Closed-walk bounds for the Γ-matrix Kitaev model on a partly diamond-decorated lonsdaleite lattice, K = (3, 2, 3)

Spins 3/2, each with five anticommuting Hermitian matrices Γ that square to 1, sit on the infinite lonsdaleite lattice with each bond of one kind replaced by a bonded pair of sites, each joined to both its ends. Its 3D cell has eight sites (A1 to A4, B1 to B4), and A2(−1,0,0) is A2 shifted by (−1,0,0) cells. Each cell's 16 bonds form three symmetry classes:
class 1, K₁ = 3: A1–A2, A1–A2(−1,0,0), A1–A2(0,1,0), A3–A4(0,0,1), A3–A4(−1,0,1), A3–A4(0,1,1) (original bonds, making sheets)
class 2, K₂ = 2: A1–B1, A1–B2, A2–B3, A2–B4, A3–B1, A3–B2, A4–B3, A4–B4 (making squares)
class 3, K₃ = 3: B1–B2, B3–B4 (making dimers)
A site uses a different Γ for each of its bonds in H = Σ K ΓᵢΓⱼ. Bound the ground-state energy per site, e, without assuming a flux sector.

Bounds are rounded outwards (lower ones down, upper ones up), and any percentage after “over” down. Gaps come from the printed bounds.

Kitaev's mapping turns H into free Majorana fermions with conserved bond signs uᵢⱼ = −uⱼᵢ = ±1. For the best signs, e = −⟨|ε|⟩/2, averaged over the eigenvalues ε of Mᵢⱼ = iKuᵢⱼ. Row sums show |ε| ≤ 13. The moments μₙ = ⟨εⁿ⟩ count closed walks, and odd loops cancel against their reverses. Let w₁, w₂, w₃, w₄ be the mean product of iu around these loops, from −1 (π flux) to 1:
w₁: A1–B1–A3–B2, two squares a cell
w₂: A1–A2–A1(1,0,0)–A2(1,1,0)–A1(1,1,0)–A2(0,1,0), two hexagons a cell
w₃: A1–A2–A1(1,0,0)–B1(1,0,0)–A3(1,0,0)–A4(0,0,1)–A3–B1, twelve octagons a cell
w₄: A1–A2–A1(1,0,0)–B1(1,0,0)–A3(1,0,0)–A4(0,0,1)–A3–B2, twelve octagons a cell
With ΣK² = 35 at A1 and 17 at B1,
  μ₂ = 26
  μ₄ = 1320 + 32w₁
  μ₆ = 83684 + 3792w₁ + 2187w₂
  μ₈ = 5869008 + 381824w₁ + 454896w₂ + 31104w₃ + 31104w₄

Cauchy–Schwarz gives e ≥ −√μ₂/2 ≥ −2.5496. An even polynomial that touches t = |ε| from above at 3 and 8 uses more:
  83520 + 13465t² − 170t⁴ + t⁶ − 63888t = (t − 3)²(t − 8)²(145 + 22t + t²) ≥ 0.
Averaging gives 63888⟨|ε|⟩ ≤ 292894 − 1648w₁ + 2187w₂, which is at most 296729, at w₁ = −1 and w₂ = 1. So e ≥ −296729/127776 > −2.3223.

For a trial sector, take u = 1 along each bond as listed, but −1 on A2–B4 and A3–B2, repeated in every cell. Then w₁ = −1, w₂ = 1, w₃ = 1 and w₄ = −1, and this sector has μ₄ = 1288 and μ₆ = 82079. Hölder's inequality gives e ≤ −√(μ₂³/μ₄)/2 ≤ −1.8470, and polynomials under |ε| of degree 8, 12 and 32 give −2.0811, −2.1567 and −2.2269. An uncertified band sum is −2.2367.

Any even polynomial above |ε| on [0, 13] bounds e from below once every loop is given its worst flux. A linear program picks one of each degree, and Sturm's theorem checks it. The last two columns describe the uncertified optimum, and like the gap they use the loop relations.
degree | loop types | e ≥ | with loop relations | relative gap to −2.2269 | touches at t | w₁, w₂, w₃, w₄
2 | 0 | −2.5496 | −2.5496 | 14% | 5.1 | –
4 | 1 | −2.4515 | −2.4515 | 10% | 4.7, 13.0 | −1
6 | 2 | −2.3169 | −2.3169 | 4.0% | 3.4, 8.2 | −1, 1
8 | 4 | −2.3049 | −2.3026 | 3.4% | 3.2, 7.9, 13.0 | −1, 1, 1, −1
10 | 11 | −2.2799 | −2.2689 | 1.9% | 2.5, 6.2, 9.2 | −1, 1, 1, −1
12 | 28 | −2.2776 | −2.2648 | 1.7% | 2.4, 6.0, 9.1, 13.0 | −1, 1, −0.33, 0.33
14 | 102 | −2.2740 | −2.2539 | 1.2% | 2.1, 5.1, 7.8, 9.5 | −1, 1, 0, 0
Loops of types 1 and 3 merge into one of type 4, whose sign is their product. That relation requires −w₁ − w₃ − w₄ ≤ 1. Without the relations, the optimum at degree 8 has w₁ = −1, w₃ = −1 and w₄ = −1, which makes the left side 3.

The best lower bound is the table's entry for degree 14 with loop relations, from a separate polynomial that isn't printed. So −2.2539 ≤ e ≤ −2.2269. At degree 14 with the loop relations, w₁ ≥ 0.57 would force e ≥ −2.2267, so over 21% of those squares have π flux. The 0.027 between the bounds is too wide for this energy argument to fix the sign of w₁, w₂ or w₃. Only w₁, w₂ and w₃ were tested in this way.